Finite-size gap criteria for a 4-state chain with a matrix-product ground state

On an infinite chain with the states |0⟩, |1⟩, |2⟩, |3⟩, Ω has amplitudes ⋯A(s₁)A(s₂)⋯, where
A(0) = [[1,0], [1,0]]
A(1) = [[1,1], [1,0]]
A(2) = [[0,0], [0,1]]
A(3) = [[1,0], [0,1]]
In H = Σhᵢ, each h projects 2 adjacent sites on the kernel of their density matrix in Ω. Bound the bulk gap Δ.

All bounds are rounded outwards (lower ones down, upper ones up). The percentage width comes from the printed bounds.

The entries of A(s₁)A(s₂) give the 2-site states that occur in Ω:
(1,1): |00⟩ + |01⟩ + |03⟩ + 2|10⟩ + 2|11⟩ + |13⟩ + |30⟩ + |31⟩ + |33⟩
(1,2): |01⟩ + |11⟩ + |12⟩ + |13⟩ + |31⟩
(2,1): |00⟩ + |01⟩ + |03⟩ + |10⟩ + |11⟩ + |13⟩ + |20⟩ + |21⟩ + |30⟩ + |31⟩
(2,2): |01⟩ + |11⟩ + |22⟩ + |23⟩ + |32⟩ + |33⟩
They span 4 of 16 dimensions. Products of length 1 span all 2×2 matrices and 2 sites have exactly 4 zero-energy states. So on any longer stretch those differ only by their end indices, and Ω is the infinite chain's only one. The range of h is the orthogonal complement, spanned by these orthogonal vectors (squared norms in brackets):
φ₁ = |02⟩ (1)
φ₂ = |00⟩ − |03⟩ (2); φ₃ = |13⟩ − |31⟩ (2); φ₄ = |20⟩ − |21⟩ (2); φ₅ = |22⟩ − |23⟩ (2); φ₆ = |01⟩ + |10⟩ − |11⟩ − |30⟩ (4); φ₇ = |11⟩ − |12⟩ − |30⟩ − |33⟩ (4); φ₈ = |00⟩ − |01⟩ + |03⟩ + |12⟩ − |30⟩ + |32⟩ (6); φ₉ = |00⟩ + |03⟩ − |10⟩ − |11⟩ − |12⟩ + |13⟩ − |20⟩ − |21⟩ + |22⟩ + |23⟩ + |31⟩ − |32⟩ (12); φ₁₀ = |00⟩ + 2|01⟩ + |03⟩ − |10⟩ − |13⟩ − |20⟩ − |21⟩ − |22⟩ − |23⟩ + |30⟩ − |31⟩ + |32⟩ − |33⟩ (16); φ₁₁ = |00⟩ + |01⟩ + |03⟩ − 2|10⟩ + |11⟩ − |13⟩ + |20⟩ + |21⟩ − |22⟩ − |23⟩ − 2|30⟩ − |31⟩ − 3|32⟩ + 3|33⟩ (36); φ₁₂ = 5|00⟩ + 2|01⟩ + 5|03⟩ + 11|10⟩ + 8|11⟩ + 24|12⟩ − 17|13⟩ − |20⟩ − |21⟩ + 19|22⟩ + 19|23⟩ + 5|30⟩ − 17|31⟩ − 27|32⟩ − 21|33⟩ (3312)

H² is H plus anticommutators, and only those of overlapping terms can be negative. Projectors obey {h₁,h₂} ≥ −c(h₁ + h₂), where c² is the largest eigenvalue x < 1 of h₁h₂. Its distinct blocks with such an x above 0:
On the 64 states connected to |000⟩ h₁ and h₂ have ranks 48 and 48; x = 0.513
So c ≤ 0.717: H² ≥ (1 − 2c)H has coefficient −0.434 and fails.

Finite-size criteria. Let εₘ be the least nonzero level of m consecutive terms. Here ε₄ ≥ 0.0907, so for weights wⱼ the translates of (Σwⱼhⱼ)² sum to at least ε₄(Σwⱼ)²H/4, by Cauchy–Schwarz. That sum counts the products of terms n apart with weight qₙ = Σwⱼwⱼ₊ₙ. Compared with q₁H², it lacks only products of commuting terms, which are ≥ 0, and h² = h bounds its excess.
Knabe's flat weights: w = (1, 1, 1, 1), q = (4, 3, 2, 1), so 3H² + H ≥ (4²/4)·0.0907H, which is empty unless ε₄ > 1/4.
Gosset and Mozgunov's j(m + 1 − j): w = (2, 3, 3, 2), q = (26, 21, 12, 4), so 21H² + 5H ≥ (10²/4)·0.0907H, which is empty unless ε₄ > 1/5.

The transfer map E(X) = ΣA(s)XA(s)ᵀ is [[3,1,1,1], [2,1,1,0], [2,1,1,0], [2,0,0,2]] on X₁₁,X₁₂,X₂₁,X₂₂. From x²(x − 2)(x − 5) = 0 its top eigenvalue is λ = 5, with left eigenvector L = [[3,1], [1,1]] and right R = [[3,2], [2,2]]. The next in modulus is 2, so the correlation length is 1.09.

Upper bound. Superpose, with phases zˣ = e^(ikx), the states in which site x has B in place of A, where B(0) = 2e₁₂ + 2e₂₂, B(1) = 4e₂₂, B(2) = −4e₂₂, B(3) = 2e₁₂ + 2e₂₁ − 3e₂₂ in matrix units eᵢⱼ. A term of H feels only the copies with B under it, and each φ contributes:
φ | N = ⟨φ|BA + zAB⟩ | tr(N†LNR)/‖φ‖²
φ₁ | 2e₁₂ + 2e₂₂ | 48
φ₂ | 2e₁₁ − 2e₁₂ + 2e₂₁ − 2e₂₂ | 12
φ₃ | (−2+2z)e₁₁ − ze₁₂ + e₂₁ + (2−2z)e₂₂ | 45/2 − 20 cos k
φ₄ | −2ze₂₂ | 4
φ₅ | −2ze₂₁ − ze₂₂ | 11
φ₆ | −2ze₁₂ + 3e₂₁ | 51/4 − 6 cos k
φ₇ | −2e₁₁ + (−2+4z)e₁₂ + (3−2z)e₂₁ + (−1+z)e₂₂ | 167/4 − 39 cos k
φ₈ | −2e₁₁ + (4−2z)e₁₂ + e₂₁ + (3−2z)e₂₂ | 145/6 − (64/3) cos k
φ₉ | (4+2z)e₁₁ − ze₁₂ + (1+2z)e₂₁ + (−1−z)e₂₂ | 63/4 + (34/3) cos k
φ₁₀ | (6−2z)e₁₁ + (2+z)e₁₂ + (8−4z)e₂₁ + (4−2z)e₂₂ | 735/8 − (105/2) cos k
φ₁₁ | (−2−2z)e₁₁ + (2+3z)e₁₂ + (1+4z)e₂₁ + (4+6z)e₂₂ | 317/36 + (58/9) cos k
φ₁₂ | (−10−34z)e₁₁ + (−86−15z)e₁₂ + (68−4z)e₂₁ + (−4−18z)e₂₂ | 1433/72 + (5459/414) cos k
The sum 625/2 − (2481/23) cos k, over λ²tr(LR) = 375, is the energy per site: 0.5457 at k = 0. Less their component 18/25 along Ω, copies 0,1,2,3 sites apart overlap by 1.27, 218/1875, 72/625, 144/3125, and the Fourier sum of all overlaps is the squared norm per site, 1178/625. So Δ ≤ 0.290. The single mode Σₓe^(ikx)(Oₓ − ⟨O⟩)Ω with O = |2⟩⟨2| and k = 0 gives 0.729. Optimizing B on 1, 2, 3, 4 sites (12, 48, 192, 768 parameters, 5 s) gives Δ ≤ 0.233, 0.220, 0.212, 0.208 at k = 0.

The lower bounds from each length follow, but no length makes a finite-size criterion positive. A semidefinite program also finds a γ for which H² − γH splits into positive m-term pieces and positive distant products, so Δ ≥ γ.
m | largest matrix | εₘ ≥ | unknowns in the program | γ | seconds
2 | 64 | 0.2839 | 67 | fails (≈ −0.059) | 0.07
3 | 256 | 0.1372 | 1830 | 0.0217 | 6
4 | 1024 | 0.0907 | – | not run | 1

So 0.0217 ≤ Δ ≤ 0.208, a width of 90% of the upper bound.

Multiplying A(0) by t and rebuilding h gives these brackets, from γ on 3 terms and B on 3 sites:
t | correlation length | Δ
1/3 | 1.51 | 0 to 0.0915
1/2 | 1.41 | 0 to 0.118
1 | 1.09 | 0.0217 to 0.212
2 | 0.699 | 0.136 to 0.366
3 | 0.522 | 0.240 to 0.398